Weighted Anderson clusters for the spin-3/2 Heisenberg bond-alternating chain with biquadratic exchange

Each cell n ∈ ℤ has spins aₙ and bₙ of length 3/2 (ħ = 1), and

H = Σₙ [aₙ·bₙ + 1.5 bₙ·aₙ₊₁ − 0.5 (aₙ·bₙ)² − 0.75 (bₙ·aₙ₊₁)²].

Bound the ground-state energy per cell, e, by sharing each coupling among its copies in a finite cluster, equally and then optimally.

Gaps come from the printed, rounded bounds.

If the translates of K add up to H, then e is at least K's lowest level. All bounds are verified and rounded outwards. On the consecutive sites a₁, b₁, a₂, equal shares give

K = a₁·b₁ + (3/2) b₁·a₂ − (1/2) (a₁·b₁)² − (3/4) (b₁·a₂)².

For total spin 3/2, with a₁ + b₁ of length 0, 1, 2 or 3, the matrix is [[−915/64, 75√3/32, −9√5/8, 0], [75√3/32, −4091/320, 6√15/5, −9√21/40], [−9√5/8, 6√15/5, −471/64, 117√35/160], [0, −9√21/40, 117√35/160, −3879/320]]. The sectors of K begin at −(605 + 88√7)/64 ≈ −13.091 for total spin ½ (2 multiplets), −20.4161 for 3/2 (4), −11.549 for 5/2 (3), −(105 + 12√7)/64 ≈ −2.137 for 7/2 (2) and −45/64 ≈ −0.703 for 9/2 (1). So e ≥ −20.417.

On the consecutive sites a₁, b₁, a₂, b₂, a₃ (written a₁…a₃), equal shares give

K = (1/2) (a₁·b₁ + a₂·b₂) + (3/4) (b₁·a₂ + b₂·a₃) − (1/4) [(a₁·b₁)² + (a₂·b₂)²] − (3/8) [(b₁·a₂)² + (b₂·a₃)²].

The lowest sectors of K begin at −17.467 for total spin ½ (20 multiplets), −20.0343 for 3/2 (34), −16.754 for 5/2 (36) and −13.095 for 7/2 (30). So e ≥ −20.035.

The lowest multiplet has ⟨a₁·b₁⟩ = −2.49 and ⟨a₂·b₂⟩ = −1.52; ⟨b₁·a₂⟩ = −3.19 and ⟨b₂·a₃⟩ = −3.58; ⟨(a₁·b₁)²⟩ = 8.80 and ⟨(a₂·b₂)²⟩ = 6.65; ⟨(b₁·a₂)²⟩ = 11.19 and ⟨(b₂·a₃)²⟩ = 13.05. To first order, moving part of a positive coupling to a copy with a higher mean, or of a negative coupling to a copy with a lower mean, raises the level. Optimizing and rounding gives

K = 0.25 a₁·b₁ + 0.75 a₂·b₂ + 1.5 b₁·a₂ − 0.25 (a₁·b₁)² − 0.25 (a₂·b₂)² − 0.5 (b₁·a₂)² − 0.25 (b₂·a₃)².

The lowest sectors of K begin at −18.330 for total spin ½, −19.730 for 3/2, −18.129 for 5/2 and −17.290 for 7/2. So e ≥ −19.730. This cluster's −19.723 in the table below uses the shares before rounding.

Matrix-product states of bond dimension χ give e ≤ −17.587 (χ = 2), −19.161 (χ = 4), −19.347 (χ = 8), −19.412 (χ = 16) and −19.414 (χ = 32 to 48). For 6 of the 10 clusters tried, picked by their results, the table has the lower bound with equal shares, that level's total spin, and the bound with optimized shares. A gap is the distance to −19.414 as a fraction of that bound's depth below the infinite-temperature energy of −375/64.

cluster | spins | states | equal shares | total spin | gap | optimized | gap | time
a₁b₁a₂ | 3 | 64 | −20.417 | 3/2 | 7.4% | −20.417 | 7.4% | 0.01 s
a₁…b₂ | 4 | 256 | −20.417 | 0 | 7.4% | −20.417 | 7.4% | 0.02 s
a₁…a₃ | 5 | 1024 | −20.035 | 3/2 | 4.6% | −19.723 | 2.3% | 0.07 s
a₁…b₃ | 6 | 4096 | −19.892 | 0 | 3.5% | −19.720 | 2.3% | 0.3 s
b₁…a₄ | 6 | 4096 | −19.970 | 0 | 4.1% | −19.722 | 2.3% | 0.3 s
a₁…a₄ | 7 | 16384 | −19.853 | 3/2 | 3.2% | −19.538 | 0.91% | 0.7 s

So −19.538 ≤ e ≤ −19.414. The lower bound comes from the row a₁…a₄, whose shares are listed below. Optimized, a₁…a₃ already beats the −19.853 of seven spins with equal shares. On a₁…b₃ optimizing gains 0.172. With the rest kept equal, reweighting aₙ·bₙ alone recovers 87% of the unrounded gain; bₙ·aₙ₊₁ alone, under 0.1%; (aₙ·bₙ)² alone, 79%; (bₙ·aₙ₊₁)² alone, under 0.1% (separate gains need not add up).

On a₁…a₄, the rounded shares below, listed from left to right, prove e ≥ −19.538. At the optimum, some state of the lowest level gives all copies of a term one mean. The means are uncertified.

term | copies' means at equal shares | new shares | common mean at the optimum | trial state
aₙ·bₙ | −2.55, −1.68, −1.32 | 0.18, 0.51, 0.31 | −1.624 | −1.318
bₙ·aₙ₊₁ | −3.15, −3.45, −3.63 | 0.69, 0.85, −0.04 | −3.460 | −3.535
(aₙ·bₙ)² | 8.94, 6.91, 6.34 | −0.11, −0.24, −0.15 | 6.803 | 6.336
(bₙ·aₙ₊₁)² | 11.03, 12.39, 13.33 | −0.3, −0.36, −0.09 | 12.430 | 12.833

Periodic rings have the uncertified energies per cell −20.4161 for 2 cells (below [−19.538, −19.414]), −19.7179 for 3 (below) and −19.5345 for 4 (inside).

With coupling J on (bₙ·aₙ₊₁)², the cluster a₁…a₃ has these rounded best shares. The upper bounds use χ ≤ 16.

J | equal-share bound | shares of aₙ·bₙ | bₙ·aₙ₊₁ | (aₙ·bₙ)² | (bₙ·aₙ₊₁)² | e ≥ | e ≤
−0.375 | −15.849 | 0.25, 0.75 | 1.25, 0.25 | −0.25, −0.25 | −0.25, −0.125 | −15.589 | −15.089
−1.125 | −24.794 | 0.5, 0.5 | 1.75, −0.25 | −0.25, −0.25 | −0.75, −0.375 | −24.557 | −24.384
−1.5 | −29.801 | 0.5, 0.5 | 1.75, −0.25 | −0.25, −0.25 | −1.25, −0.25 | −29.596 | −29.508
−2.25 | −40.088 | 0.5, 0.5 | 1.75, −0.25 | −0.25, −0.25 | −2, −0.25 | −39.943 | −39.906